The ground-state spin of Fe₉ as a triangle of triangles

Sites 1, 3, 4, 5, 8, 9 are Fe³⁺ (s = 5/2); sites 2, 6, 7 are Fe²⁺ (s = 2). H = Σ J Sᵢ·Sⱼ over 12 bonds (model values, cm⁻¹):
J = 30 on 1–3, 4–5, 8–9
J = 20 on 1–9, 3–4
J = 10 on 6–7
J = −4 on 1–2, 2–3, 4–6, 5–6, 7–8, 7–9
Without diagonalizing, which total spin from 0 to 21 has the least energy E(S)? M is the total Sᶻ.

Bounds are rounded outwards (lower ones down, upper ones up). Differences and the percentage come from the printed bounds.

Lieb–Mattis fails on the loop 1–2–3–1, with its 1 antiferromagnetic bond. A best collinear state turns 3, 5, 6, 9 down and frustrates 2–3, 4–6, 7–9, for an energy −972.5 + 2×60 = −852.5 and |M| = 2.

S(A) sums the spins on the sites A, and a ⊗ b → c gives the sizes of two spins and of their sum. In a coupled state Sᵢ acts as gᵢS(A) (projection theorem), with g = 1 at first. Joining A to B adds the energy K times the product S(A)·S(B), where K = Σ J gᵢgⱼ over the bonds between them:
  Align S(1,8) to 5: g = 1/2.
  Align S(3,5) to 5: g = 1/2.
  S(1,8) with S₉, 5 ⊗ 5/2 → 5/2: product (8.75 − 30 − 8.75)/2 = −15, K = 20×(1/2) + 30×(1/2) = 25, energy −375; g scales by (30 − 15)/8.75 = 12/7 and −5/7.
  S₆ with S₇, 2 ⊗ 2 → 0: product (0 − 6 − 6)/2 = −6, K = 10, energy −60.
  S(1,8,9) with S₄, 5/2 ⊗ 5/2 → 5: product (30 − 8.75 − 8.75)/2 = 6.25, K = 0, energy 0; g scales by 1/2 and 1/2.
  S(1,4,8,9) with S(3,5), 5 ⊗ 5 → 0: product (0 − 30 − 30)/2 = −30, K = 30×(3/7)×(1/2) + 20×(1/2)×(1/2) + 30×(1/2)×(1/2) = 265/14, energy −3975/7.
So min E ≤ −375 − 60 − 3975/7 = −7020/7, with S = 2 carried by S₂. A matrix-product state certifies E(2) ≤ −1037.6. Any sector with a lower bound above that is out.

Split H − 40M into solvable pieces, whose minima add up to a lower bound. M′ is a piece's own M:
  −4 S₁·S₂ is least at 5/2 ⊗ 2 → 9/2: 4×(−5) = −20; likewise S₂·S₃
  16 S₁·S₃ − 34M′ is least at 5/2 ⊗ 5/2 → 2: 16×(−5.75) − 34×2 = −160
  17 S₄·S₅ − 34M′ is least at 5/2 ⊗ 5/2 → 1: 17×(−7.75) − 34×1 = −165.75; likewise S₈·S₉
  −4 S₄·S₆ is least at 5/2 ⊗ 2 → 9/2: 4×(−5) = −20; likewise S₇·S₉
  −4 S₅·S₆ is least at 5/2 ⊗ 2 → 9/2: 4×(−5) = −20; likewise S₇·S₈
  10 S₆·S₇ − 40M′ is least at 2 ⊗ 2 → 3: 10×0 − 40×3 = −120
  7 S₁·S(3,9) is least at 5/2 ⊗ 5 → 5/2: 7×(−15) = −105; likewise S₃·S(1,4)
  13 S₄·S(3,5) − 6M′ is least at 5/2 ⊗ 5 → 5/2: 13×(−15) − 6×(5/2) = −210; likewise S₉·S(1,8)
Bonds in several pieces get their full J: 16 + 2×7 = 30 on 1–3; 13 + 7 = 20 on 1–9; 17 + 13 = 30 on 4–5 (and bonds equivalent by symmetry). The pieces' fields total 34 + 6 = 40 on 1, 3, 4, 5, 8, 9; 0 on 2; 40 on 6, 7. The field missing on single spins costs at most 40×2 = 80. The sum is −2×20 − 160 − 2×165.75 − 2×20 − 2×20 − 120 − 2×105 − 2×210 − 80 = −1441.5, so at M = S, E(S) ≥ −1441.5 + 40S. That reaches −1037.6 at S ≈ 10.10, and excludes S ≥ 11.

A moment bound minimizes ⟨H⟩ requiring only ⟨O†O⟩ ≥ 0 for spin polynomials O of a given degree (at degree 3, scalars and vectors on connected sites), and that S² acts as S(S+1) in the moments used. Optimality adds two facts about a sector's lowest state: ⟨[H, Sᵢ·Sⱼ×Sₖ]⟩ = 0, and ⟨[O, [H, O]]⟩ ≥ 0 for O = Σ c Sᵢ·Sⱼ. Certified bounds on E(S) (costs are for S = 2), with a dash where one wasn't run:
S | multiplets | degree 1 (20 moments, <0.1 s) ≥ | degree 2 (366, 0.2 s) ≥ | + optimality (366, 0.3 s) ≥ | + degree 3 (1265, 2 s) ≥ | trial ≤
0 | 9225 | −1185.5 | −1021.9 | – | – | –
1 | 26,655 | −1198.3 | −1034.4 | −1033.2 | −1030.4 | −1028.4
2 | 41,200 | −1202.1 | −1041.2 | −1039.9 | −1037.9 | −1037.6
3 | 51,485 | −1201.3 | −1037.0 | −1035.8 | −1033.0 | −1030.9
4 | 56,835 | −1196.1 | −1027.1 | – | – | –
5 | 57,325 | −1186.4 | −1012.0 | – | – | –
6 | 53,675 | −1172.3 | −991.9 | – | – | –
7 | 47,040 | −1153.9 | −966.8 | – | – | –
8 | 38,751 | −1130.5 | −936.2 | – | – | –
9 | 30,063 | −1101.6 | −899.2 | – | – | –
10 | 21,966 | −1066.6 | −852.7 | – | – | –
The spins not listed are already excluded.

Degree 1 removes none; degree 2 removes S = 0, 1 and 3 to 10. E(2) is enclosed to 0.3 cm⁻¹ (0.029% of 1037.6). So the ground state has S = 2, as the collinear state suggests. The lowest level of another spin lies between −1033 + 1037.6 = 4.6 and −1030.9 + 1037.9 = 7 cm⁻¹ higher.

Uncertified mean ⟨Sᶻᵢ⟩ at M = S = 2 in the last relaxation (trial state in brackets): 0.05 (0.05) on {1,3}, 2.00 (2.00) on {2}, −0.04 (−0.04) on {4,9}, −0.001 (−0.001) on {5,8}, −0.004 (−0.002) on {6,7}. Over all sites they add up to M, apart from rounding.